Quantum bond vibrations in an acyclic C₁₄H₁₆⁻ skeleton

In a Su–Schrieffer–Heeger model without Coulomb terms, 15 π electrons in all, each of spin ½, move on 14 carbon atoms, bonded along 1–2–3–4–5–6–7–8–9, 3–14, 4–11–12–13, 5–10. The one-electron matrix h has −t on each of the 13 bonds, and each t is the coordinate of its own untruncated oscillator, with the potential (t − 1)²/κ and the quantum ω. In units of an unstrained bond's hopping, κ = 0.5 and ω = 0.2. Enclose the ground energy E, counted from the free oscillators' zero-point energy.

Bounds are rounded outwards (lower ones down, upper ones up), and both terms of a bond's energy are rounded so as to lower it. The tables' gaps come from the printed numbers.

At t = 1, det(x + h) = x¹⁴ − 13x¹² + 63x¹⁰ − 144x⁸ + 160x⁶ − 80x⁴ + 16x² − 1. The occupied Hückel levels are −2.242, −1.747, −1.498, −1.312, −0.771, −0.498, −0.338, 0.338, the last singly, which give −16.474. A Lewis structure that doubles 1–2, 3–14, 4–11, 5–10, 6–7, 8–9, at t = 1.5, gives E ≤ −6·2.5 = −15.

At any geometry the electrons' energy is at least −tr|X| + μ, with X = h − μ, and tr|X| ≤ tr(A + XA⁻¹X)/2 for every matrix A > 0. That is quadratic in the t's, so H lies above a set of softened harmonic oscillators. For μ = 0 and a diagonal A, each atom adds −A/2. A bond gains −ct², with c the mean of 1/A on its two atoms, and its ground energy is −c/(1 − κc) + (ω/2)(√(1 − κc) − 1).
A = 1.9, as in McClelland's bound, gives E ≥ −14·0.95 − 13(0.7143 + 0.0142) = −22.7705. Better, take A = 1.4 on the five atoms with one bond, 1.9 on the six atoms with two bonds and 2.3 on the three atoms with three bonds:
three bonds of type 1–2: c = 165/266, 1 − κc = 367/532, energy −0.8992 − 0.017
two bonds of type 1–3: c = 185/322, 1 − κc = 459/644, energy −0.8062 − 0.0156
three bonds of type 2–2: c = 10/19, 1 − κc = 14/19, energy −0.7143 − 0.0142
three bonds of type 2–3: c = 210/437, 1 − κc = 332/437, energy −0.6326 − 0.0129
two bonds of type 3–3: c = 10/23, 1 − κc = 18/23, energy −0.5556 − 0.0116
So E ≥ −(5·1.4 + 6·1.9 + 3·2.3)/2 − 3·0.9162 − 2·0.8218 − 3·0.7285 − 3·0.6455 − 2·0.5672 = −22.2986.

From above, relaxing the bonds to t = 1 + κp, with p the bond order, moves the levels to −2.85, −2.30, −2.00, −1.75, −1.14, −0.78, −0.52, 0.52, at an elastic cost of 2.860. From the unrounded levels, that determinant gives E ≤ −19.300, and mixing in states with one phonon and one electron–hole pair gives E ≤ −19.363 (20 ms). The tables give upper minus lower bound relative to the upper bound's gain over Hückel, here 2.889. The choice A = |X|, with μ at the Fermi level, makes the inequality exact at one geometry, but here μ lies on the half-filled level, so |X| is singular. The first two rows are worked above, and the last bound is a separate certificate with a full matrix A.
A | E ≥ | gap
a number | −22.7705 | 118%
by number of bonds | −22.2986 | 102%
optimized (10 ms) | −19.806 | 15%

The optimized A leaves frequencies of 0.55, 0.57, 0.61, 0.62, 0.67, 0.70, 0.73, 0.78, 0.81, 0.84, 0.85, 0.86, 0.87 times ω. Against the determinant it loses 0.506, 30% of that in the potential's minimum and 70% in zero-point energy, while the phonon admixture gains 0.063. Uncertified:
bonds | relaxed t | mean t in the lower bound
1–2 | 1.46 | 1.45
2–3 | 1.18 | 1.18
3–4 | 1.21 | 1.20
3–14 | 1.40 | 1.39
4–5 | 1.22 | 1.20
4–11 | 1.32 | 1.33
5–6 | 1.21 | 1.21
5–10 | 1.37 | 1.38
6–7 | 1.41 | 1.39
7–8 | 1.21 | 1.22
8–9 | 1.45 | 1.43
11–12 | 1.27 | 1.25
12–13 | 1.41 | 1.41

one change | range of relaxed t | E ≥, optimized A | E ≤ | gap
ω = 0.03 | as above | −19.456 | −19.311 | 5.1%
ω = 0.3 | as above | −19.976 | −19.389 | 20%
ω = 0.5 | as above | −20.283 | −19.434 | 29%
ω = 1 | as above | −20.964 | −19.523 | 47%
κ = 0.1 | 1.04 to 1.09 | −17.193 | −17.049 | 25%
κ = 0.2 | 1.08 to 1.18 | −17.857 | −17.626 | 20%
κ = 0.3 | 1.11 to 1.28 | −18.511 | −18.203 | 18%
κ = 1.2 | 1.36 to 2.14 | −24.309 | −23.468 | 12%
κ = 1.5 | 1.42 to 2.44 | −26.249 | −25.248 | 11%